Casimir bounds for a Heisenberg magnet on an infinite decorated chain of four sites per cell

Site i has spin sᵢ and spin vector Sᵢ (ħ = 1). H is the sum of h over all shifts of the site numbers by multiples of 4. Enclose the ground-state energy per cell, e₀, for
  (a) h = 2S₁·S₄ + S₁·S₅ + S₂·S₄ + 2S₂·S₅ + 2S₂·S₇ + 2S₃·S₄ + S₄·S₇, with spin 1/2 on sites 1, 3 and 4; 1 on site 2
  (b) h = S₁·S₄ + S₁·S₅ + S₂·S₄ + 4S₂·S₅ + S₂·S₇ + 4S₃·S₄ + S₄·S₇, with all spins 1
  (c) h = S₁·S₄ + S₁·S₅ + S₂·S₄ + S₂·S₅ + 3S₂·S₇ + 2S₃·S₄ + 3S₄·S₇, with spin 1/2 on sites 1, 3 and 4; 5/2 on site 2

Bounds are rounded outwards (lower ones down, upper ones up). Percentages come from the rounded numbers as printed.

(a) Giving each term its own lowest eigenvalue, e₀ ≥ −19/2. Larger blocks can do better, and the addition of angular momenta solves some of them. Translates of a term count as the same term.

If the spins of two groups of sites add up to p ≥ q, the scalar product of their spin vectors is at least −q(p + 1). Allowing stars (a site with some of its neighbours), write h as the sum of the left sides in
  S₅·(S₂ + S₈) ≥ −(1/2)·(5/2) = −5/4
  (1/2)S₅·(S₁ + S₂ + S₈ + S₉) ≥ −(1/2)·(1/2)·(7/2) = −7/8
  (1/2)S₂·(S₄ + S₅ + S₇) ≥ −(1/2)·1·(5/2) = −5/4
  S₇·(S₂ + S₈) ≥ −5/4
  (1/2)S₇·(S₂ + S₄ + S₈) ≥ −(1/2)·(1/2)·3 = −3/4
  (1/2)S₄·(S₁ + S₂ + S₃ + S₇) ≥ −7/8
The shared terms add up: 1 + 1/2 + 1/2 = 2 for S₂·S₅, S₁·S₄, S₃·S₄; (1/2)·2 = 1 for S₁·S₅; 1/2 + 1/2 = 1 for S₂·S₄, S₄·S₇; 1/2 + 1 + 1/2 = 2 for S₂·S₇. So e₀ ≥ −25/4 = −6.25. Allowing fully connected groups gains nothing. Allowing bipartite blocks (two groups with every bond between them) gains nothing.

For an upper bound, take the state, repeated every eight sites, with
  S₅ + S₇ (spin 1) and S₂ + S₈ (spin 3/2) coupled to spin 1/2 up, with scalar product −5/2 and ⟨S₂ᶻ⟩ = 5/9, ⟨S₅ᶻ⟩ = ⟨S₇ᶻ⟩ = −1/6, ⟨S₈ᶻ⟩ = 5/18
  S₉ + S₁₁ (spin 1) and S₆ + S₁₂ (spin 3/2) coupled to spin 1/2 down, with scalar product −5/2 and ⟨S₆ᶻ⟩ = −5/9, ⟨S₉ᶻ⟩ = ⟨S₁₁ᶻ⟩ = 1/6, ⟨S₁₂ᶻ⟩ = −5/18
In a group of sites at its largest spin p, Sᵢ acts as sᵢ/p times the group's spin, and an inner bond gives sᵢsⱼ. The moments follow from a rule: if spins p and q are coupled to total spin S with Sᶻ = S, the first has the mean z component [S(S+1) + p(p+1) − q(q+1)]/(2S + 2). A bond between separate factors of the state gives ⟨Sᵢᶻ⟩⟨Sⱼᶻ⟩. Two cells give e₀ ≤ [2·(−5/12) + (1/6)·(−1/6) + (5/9)·(−5/18) + 2·(−5/6) + 2·(−5/6) + 2·(−5/12) + (−5/18)·(−1/6) + 2·(−5/12) + (−1/6)·(1/6) + (−5/9)·(5/18) + 2·(−5/6) + 2·(−5/6) + 2·(−5/12) + (5/18)·(1/6)]/2 = −416/81 ≤ −5.1358.

Hence −6.25 ≤ e₀ ≤ −5.1358, a gap of 22% of the trial energy's depth below the spectrum's mean (at 0). A ring of 12 sites gives −5.254 (uncertified).

(b) Term by term, e₀ ≥ −26.

Allowing stars, write h as the sum of the left sides in
  3S₅·S₂ ≥ −3·1·2 = −6
  3S₃·S₄ ≥ −6
  (1/2)S₅·(S₁ + S₂ + S₈ + S₉) ≥ −(1/2)·1·5 = −5/2
  (1/2)S₂·(S₄ + S₅ + S₇) ≥ −(1/2)·1·4 = −2
  (1/2)S₇·(S₂ + S₄ + S₈) ≥ −2
  (1/2)S₄·(S₁ + S₂ + S₃ + S₇) ≥ −5/2
Here 3 + 1/2 + 1/2 = 4 for S₂·S₅, S₃·S₄; (1/2)·2 = 1 for S₁·S₅; 1/2 + 1/2 = 1 for S₁·S₄, S₂·S₄, S₂·S₇, S₄·S₇. So e₀ ≥ −21. Allowing fully connected groups gains nothing. Allowing bipartite blocks gains nothing.

For an upper bound, take the state, repeated every four sites, with
  the singlets S₂·S₅ = S₃·S₄ = −2
This gives ⟨h⟩ = 4·(−2) + 4·(−2) = −16.

Hence −21 ≤ e₀ ≤ −16, a gap of 31% of the trial energy's depth below the spectrum's mean (at 0).

(c) Term by term, e₀ ≥ −14.

Allowing stars, write h as the sum of the left sides in
  (1/2)S₅·(S₁ + S₂ + S₈ + S₉) ≥ −(1/2)·(1/2)·5 = −5/4
  (1/2)S₂·(S₄ + S₅ + S₇) ≥ −(1/2)·(3/2)·(7/2) = −21/8
  S₇·(S₂ + S₄) ≥ −(1/2)·4 = −2
  (3/2)S₇·(S₂ + S₄ + S₈) ≥ −(3/2)·(1/2)·(9/2) = −27/8
  (1/2)S₄·(S₁ + S₂ + S₃ + S₇) ≥ −5/4
Here (1/2)·2 = 1 for S₁·S₅; 1/2 + 1/2 = 1 for S₂·S₅, S₁·S₄, S₂·S₄; 1/2 + 1 + 3/2 = 3 for S₂·S₇; 1 + 3/2 + 1/2 = 3 for S₄·S₇; 3/2 + 1/2 = 2 for S₃·S₄. So e₀ ≥ −21/2 = −10.5.

Over all pairs of a group with total spin S, Σ Sᵢ·Sⱼ = [S(S+1) − Σ sᵢ(sᵢ+1)]/2. Allowing fully connected groups, write h as the sum of the left sides in
  (1/2)S₅·(S₂ + S₈) ≥ −(1/2)·(1/2)·4 = −1
  (1/2)S₅·(S₁ + S₂ + S₈ + S₉) ≥ −5/4
  2S₇·(S₂ + S₄ + S₈) ≥ −2·(1/2)·(9/2) = −9/2
  S₂·S₄ + S₂·S₇ + S₄·S₇ ≥ (15/4 − 35/4 − 2·(3/4))/2 = −13/4
Here 1/2 + 1/2 = 1 for S₂·S₅, S₁·S₄; (1/2)·2 = 1 for S₁·S₅; 2 + 1 = 3 for S₂·S₇, S₄·S₇. So e₀ ≥ −10. Allowing bipartite blocks gains nothing.

For an upper bound, take the state, repeated every eight sites, with
  S₅ + S₇ (spin 1) and S₂ + S₈ (spin 3) coupled to spin 2 up, with scalar product −4 and ⟨S₂ᶻ⟩ = 20/9, ⟨S₅ᶻ⟩ = ⟨S₇ᶻ⟩ = −1/3, ⟨S₈ᶻ⟩ = 4/9
  S₆ + S₁₂ (spin 3) and S₉ + S₁₁ (spin 1) coupled to spin 2 down, with scalar product −4 and ⟨S₆ᶻ⟩ = −20/9, ⟨S₉ᶻ⟩ = ⟨S₁₁ᶻ⟩ = 1/3, ⟨S₁₂ᶻ⟩ = −4/9
Two cells give e₀ ≤ [−1/3 + (1/3)·(−1/3) + (20/9)·(−4/9) − 5/3 + 3·(−5/3) + 2·(−1/3) + 3·(−4/9)·(−1/3) − 1/3 + (−1/3)·(1/3) + (−20/9)·(4/9) − 5/3 + 3·(−5/3) + 2·(−1/3) + 3·(4/9)·(1/3)]/2 = −674/81 ≤ −8.3209.

Hence −10 ≤ e₀ ≤ −8.3209, a gap of 20% of the trial energy's depth below the spectrum's mean (at 0).